Relaxation rate of a facilitated spin chain with a softened constraint

In equilibrium the sites of an infinite chain independently hold 0 or 1, with probabilities 1/2 and 1/2. Site i is redrawn at rate 1 if all of {i − 1, i + 1} are 1, and at rate 1/4 otherwise. Bound the generator's gap Δ.

All bounds are rounded outwards (lower ones down, upper ones up). The percentage width comes from the printed bounds, as does the percentage after “at least”, which is rounded down.

Minus the generator is H = Σhᵢ, where hᵢ = g(1 − average over site i), and the rate g depends on the context, which is written with a dot for that site. Comparison with independent sites gives Δ ≥ 1/4.

On 2 free sites (in parentheses) between fixed ones, the nonzero blocks of H are
0(00,01,10,11)0: [[2,−1,−1,0], [−1,2,0,−1], [−1,0,2,−1], [0,−1,−1,2]]/8, eigenvalues 0, 1/4 (×2), 1/2
0(00,01,10,11)1 (and 1 more with this spectrum): [[2,−1,−1,0], [−1,2,0,−1], [−1,0,5,−4], [0,−1,−4,5]]/8, characteristic polynomial x(4x − 1)(32x² − 48x + 13), eigenvalues 0, 1/4, (6 − √10)/8, (6 + √10)/8
1(00,01,10,11)1: [[2,−1,−1,0], [−1,5,0,−4], [−1,0,5,−4], [0,−4,−4,8]]/8, characteristic polynomial x(8x − 5)(8x² − 15x + 4), eigenvalues 0, (15 − √97)/16, 5/8, (15 + √97)/16

On 3 free sites, the slowest blocks of H are
0(000,001,010,011,100,101,110,111)0: [[3,−1,−1,0,−1,0,0,0], [−1,3,0,−1,0,−1,0,0], [−1,0,3,−1,0,0,−1,0], [0,−1,−1,3,0,0,0,−1], [−1,0,0,0,3,−1,−1,0], [0,−1,0,0,−1,6,0,−4], [0,0,−1,0,−1,0,3,−1], [0,0,0,−1,0,−4,−1,6]]/8, characteristic polynomial x(4x − 1)²(2x − 1)²(128x³ − 288x² + 184x − 33), eigenvalues 0, 1/4 (×2), 0.306, 1/2 (×2), 0.653, …
0(000,001,010,011,100,101,110,111)1 (and 1 more with this spectrum): [[3,−1,−1,0,−1,0,0,0], [−1,3,0,−1,0,−1,0,0], [−1,0,6,−4,0,0,−1,0], [0,−1,−4,6,0,0,0,−1], [−1,0,0,0,3,−1,−1,0], [0,−1,0,0,−1,6,0,−4], [0,0,−1,0,−1,0,6,−4], [0,0,0,−1,0,−4,−4,9]]/8, eigenvalues 0, 1/4, 0.302, 0.388, 0.574, …

A short certificate, checked exactly, is M = {h₁,h₂} + ΣᵢΣ_P aᵢ(P) g(P) Pᵢ ≥ 0, where h = Σg(P) P, with one projector P for each context:
context | g | a₁, a₂ | g − Σa
0·0 | 1/4 | 0, −0.02 | 0.27
0·1 | 1/4 | 0.03, −0.05 | 0.27
1·0 | 1/4 | −0.05, 0.03 | 0.27
1·1 | 1 | 0.4, 0.33 | 0.27
The anticommutators have total weight 1 at distance 1, as in H², and farther terms commute and have products ≥ 0. So the translates of M add up to at most H² − 0.27H, and Δ ≥ 0.27.

Upper bounds. A test function Σₓe^(ikx)uₓ gives Δ ≤ f/S, its Dirichlet form over its variance, per site. Below, [w] is 1 where the string w occurs and 0 elsewhere. For u = [00] at k = 0, f sums probability × rate × |change|² over one direction of each move that contributes: 0(1→0)0 1/8 × 1/8 × 4; 0(1→0)1 1/8 × 1/8 × 1; 1(1→0)0 1/8 × 1/8 × 1. S is the Fourier sum of the covariances at all distances. The best few distinct bounds from each length of string, with k the best multiple of π/2 or π/3 for each u:
u | mean | covariance at distance 0, 1, … | k | S | f | Δ ≤
[0] | 1/2 | 1/4 | 0 | 1/4 | 7/64 | 7/16
[00] | 1/4 | 3/16, 1/16 | 0 | 5/16 | 3/32 | 3/10
[01] | 1/4 | 3/16, −1/16 | π | 5/16 | 9/64 | 9/20
[000] | 1/8 | 7/64, 3/64, 1/64 | 0 | 15/64 | 11/128 | 11/30
[001] | 1/8 | 7/64, −1/64, −1/64 | π/2 | 9/64 | 7/128 | 7/18
[0000] | 1/16 | 15/256, 7/256, 3/256, 1/256 | 0 | 37/256 | 33/512 | 33/74
[00000] | 1/32 | 31/1024, 15/1024, 7/1024, 3/1024, … | 0 | 83/1024 | 89/2048 | 89/166
[000001] | 1/64 | 63/4096, −1/4096, −1/4096, −1/4096, … | 0 | 53/4096 | 65/8192 | 65/106
Optimizing u on 2, 3, 7, 9 sites (2, 4, 64, 256 parameters, 0.5 s) gives Δ ≤ 0.2909, 0.28857, 0.288480, 0.288480 at k = 0.

Lower bounds. Let εₘ be the least nonzero level of m consecutive terms with the worst fixed boundary. Terms more than 1 apart commute, so their products are ≥ 0, and ‖h‖ ≤ 1. Squaring the block and adding its translates, as Knabe did, then gives Δ ≥ (mεₘ − 1)/(m − 1). Gosset and Mozgunov's weights j(m + 1 − j) on the terms give (75/77)(ε₈ − 1/15) at m = 8. More flexibly, a semidefinite program makes Σᵢⱼhᵢhⱼ/(m − |i − j|) − γΣhᵢ/m + Y⊗1 − 1⊗Y ≥ 0 on the block, where Y acts on the excited states of m − 1 terms, within each class of strings that they connect. Over all translates Y cancels and only distant products are missing, so H² ≥ γH and Δ ≥ γ.
m | largest matrix | εₘ ≥ | that boundary | Knabe | Gosset–Mozgunov | unknowns in Y | γ | seconds
2 | 4 | 1/4 | 0…0 | none | none | 4 | 0.2815 | 0.02
3 | 8 | 1/4 | 0…0 | none | none | 24 | 0.28825 | 0.03
4 | 16 | 1/4 | 0…0 | none | 5/84 | 112 | 0.288460 | 0.04
5 | 32 | 1/4 | 0…0 | 1/16 | 0.117 | – | not run | 0.01
6 | 64 | 1/4 | 0…0 | 1/10 | 4/27 | – | not run | 0.01
7 | 128 | 0.249999 | 0…0 | 0.124 | 0.166 | – | not run | 0.03
8 | 256 | 0.249999 | 0…0 | 0.142 | 0.178 | – | not run | 0.1

What mattered at m = 4. Each version of that inequality is limited by a worst block state (uncertified), whose products at distance 0, 1, … add up to about the best γ, in units of its energy. With Y = 0 it has 50, ≈0, ≈0, 50% of its energy on successive terms (averaged over degenerate states), whereas Y forces equal shares.
version | % of its energy in the leading contexts | products by distance | γ
Y = 0 | 0·0: 50, 0·1: 25, 1·0: 25 | 0.250, ≈0, ≈0, ≈0 | 0.249
no products beyond distance 1 | 0·0: 45, 0·1: 26, 1·0: 26, 1·1: 3 | 0.272, 0.010 | 0.2827
full | 0·0: 53, 0·1: 22, 1·0: 22, 1·1: 3 | 0.275, 0.011, 0.003, 0.0001 | 0.288460

So 0.288460 ≤ Δ ≤ 0.288480, a width of 0.0069% of the upper bound. The level ε₈ ≤ 0.250001, with 50, ≈0, ≈0, ≈0, ≈0, ≈0, ≈0, 50% of its energy on successive terms (averaged over its degenerate states), lies at least 13% below Δ: the ends put it inside the bulk gap.